Contact forces on a line: energy bounds for ABCD with masses 2 : 3 : 1 : 3

Particles on a continuous line, at zero total momentum, have H = Σpᵢ²/2mᵢ − Σgᵢⱼ δ(xᵢ − xⱼ), with ħ = 1, masses m_A = 2, m_B = 3, m_C = 1 and m_D = 3, and couplings g_AB = 2, g_AC = 4, g_AD = 3, g_BC = 2, g_BD = 4 and g_CD = −1. Bound the bottom E of the spectrum of ABCD, and test its stability.

Bounds given as decimals are rounded outwards (lower ones down, upper ones up), and decimal values of ε down. Percentages come from the printed numbers.

Pairs. If the kinetic energy is shared out as Σaᵢⱼpᵢⱼ², with pᵢⱼ conjugate to xᵢ − xⱼ, each attractive pair contributes at least −g²/4a. With μ the reduced mass, the naive a = 1/(6μ) drops the pairs' overall motion, and Hall and Post's a = (mᵢ + mⱼ)/(2μΣm) does not. Their optimized version also mixes spectators' momenta into each pᵢⱼ (particles are numbered alphabetically). Percentages are gaps to the best upper bound, relative to its size.
The attractive pairs AB, AC, AD, BC and BD get a = (5/36, 1/4, 5/36, 2/9, 1/9) and E ≥ −36/5 − 16 − 81/5 − 9/2 − 36 = −799/10 (139%), or a = (25/108, 1/4, 25/108, 8/27, 2/9) and E ≥ −108/25 − 16 − 243/25 − 27/8 − 18 ≥ −51.42 (54%). With p₁₂ = (p₁ − p₂)/2 + (1/136)p₃ − (21/136)p₄, p₁₃ = (p₁ − p₃)/2 + (75/284)p₂ + (41/142)p₄, p₁₄ = (p₁ − p₄)/2 − (12/65)p₂ + (1/26)p₃, p₂₃ = (p₂ − p₃)/2 + (37/143)p₁ + (103/286)p₄ and p₂₄ = (p₂ − p₄)/2 − (3/88)p₁ + (1/22)p₃, the shares can be a = (0.17330, 0.50326, 0.25610, 0.25637, 0.28180), rounded down, and E ≥ −40.60 (21%).

Orderings. Cut space into the orderings of the particles, and split each contact's g into shares y and y′ for the two orderings that meet there. In one ordering, give the particles numbers u that step up by y from left to right. Completing the squares |∂ᵢΨ + 2mᵢuᵢΨ|², with Σmu shifted to 0, absorbs those shares and leaves the energy ε = −2[Σmu² − (Σmu)²/Σm], so E ≥ min ε. One choice is y = g/2. Another is Barta's, 2mᵢuᵢ = −∂ᵢ ln ψ for ψ = exp(−Σκᵢⱼ|xᵢ − xⱼ|) with κ = μg, and then ε is ψ's local energy. Mirror images are counted together.
Here κ = 12/5 (AB), 8/3 (AC), 18/5 (AD), 3/2 (BC), 6 (BD) and −3/4 (CD).
ordering | ε for y = g/2 | 2mu from ψ | its ε
ABCD | −67/9 | −26/3, −51/10, 59/12, 177/20 | −3619/75
ABDC | −232/9 | −26/3, −51/10, 207/20, 41/12 | −46.81
ACBD | −556/9 | −26/3, 23/12, −21/10, 177/20 | −34.41
ACDB | −277/9 | −26/3, 23/12, −63/20, 99/10 | −38.61
ADBC | −43 | −26/3, −33/20, 69/10, 41/12 | −33.01
ADCB | −91/9 | −26/3, −33/20, 5/12, 99/10 | −2674/75
BACD | −223/9 | −99/10, −58/15, 59/12, 177/20 | −3391/75
BADC | −181/9 | −99/10, −58/15, 207/20, 41/12 | −43.77
BCAD | −595/9 | −99/10, −5/12, 22/15, 177/20 | −2251/75
BDAC | −517/9 | −99/10, 63/20, 10/3, 41/12 | −26.61
CABD | −412/9 | −41/12, −10/3, −21/10, 177/20 | −22.41
CBAD | −247/9 | −41/12, −69/10, 22/15, 177/20 | −27.37
Halving is limited by BCAD, where u = (0, 1, 3, 9/2) and E ≥ −2[319/4 − (41/2)²/9] = −595/9 (97%). Barta's choice is limited by ABCD, and gives E ≥ −3619/75 (44%).

Best shares. Maximizing min ε, with y + y′ ≥ g at each contact, is a convex problem, whose solution is rounded here. The last column compares its multipliers with the orderings' probabilities in the best one-term trial state, each rounded so that they add up to 1.
ordering | y | ε | probability
ABCD | 1.2, 2.77, −0.93 | −33.72 | 0.047 / 0.041
ABDC | 1.11, 2.21, −0.07 | −33.86 | 0.119 / 0.100
ACBD | 2.56, −0.77, 1.9 | −33.81 | 0.071 / 0.069
ACDB | 2.82, −1.35, 2.1 | −33.82 | 0.071 / 0.066
ADBC | 1.49, 1.79, 0.5 | −33.73 | 0.125 / 0.119
ADCB | 1.87, 0.35, 1.5 | −33.74 | 0.046 / 0.046
BACD | 0.8, 2.92, −1.03 | −33.82 | 0.039 / 0.034
BADC | 0.89, 2.13, 0.03 | −33.63 | 0.094 / 0.084
BCAD | 1.06, 1.08, 1.13 | −33.72 | 0.040 / 0.040
BDAC | 1.98, 0.87, 1.18 | −33.93 | 0.124 / 0.144
CABD | 1.44, 0.67, 2.02 | −33.67 | 0.125 / 0.152
CBAD | 0.94, 1.33, 1.51 | −33.94 | 0.099 / 0.105
So E ≥ −33.94, and with six decimals in y, E ≥ −33.79 (0.93%, 0.1 s).

Upper bounds. The state exp(−Σ c × gap between neighbours) is continuous if each rate c depends only on the two groups that the gap separates, and an ordering then has weight Π1/c, as does its mirror image.
Barta's ψ has c = 26/3 (A|BCD), 99/10 (B|ACD), 41/12 (C|ABD), 177/20 (D|ABC), 413/30 (AB|CD), 27/4 (AC|BD) and 619/60 (AD|BC), and the weighted mean of its unrounded ε gives E ≤ −32.84. Rates (8.3, 9.9, 3.8, 9.4, 13, 7.6, 11) give −33.26, and a sum of six such terms gives −33.48 (11 s).

Result. The same method bounds the fragments, whose energies are the break-up thresholds. For the whole cluster, −33.79 ≤ E ≤ −33.48. The thresholds obey E(ABD) ≥ −24.92, E(BD) + E(AC) ≥ −17.34, E(BCD) ≥ −12.67 and E(ABC) ≥ −12.06, and the rest are no lower than the last, so ABCD is stable by at least 8.5.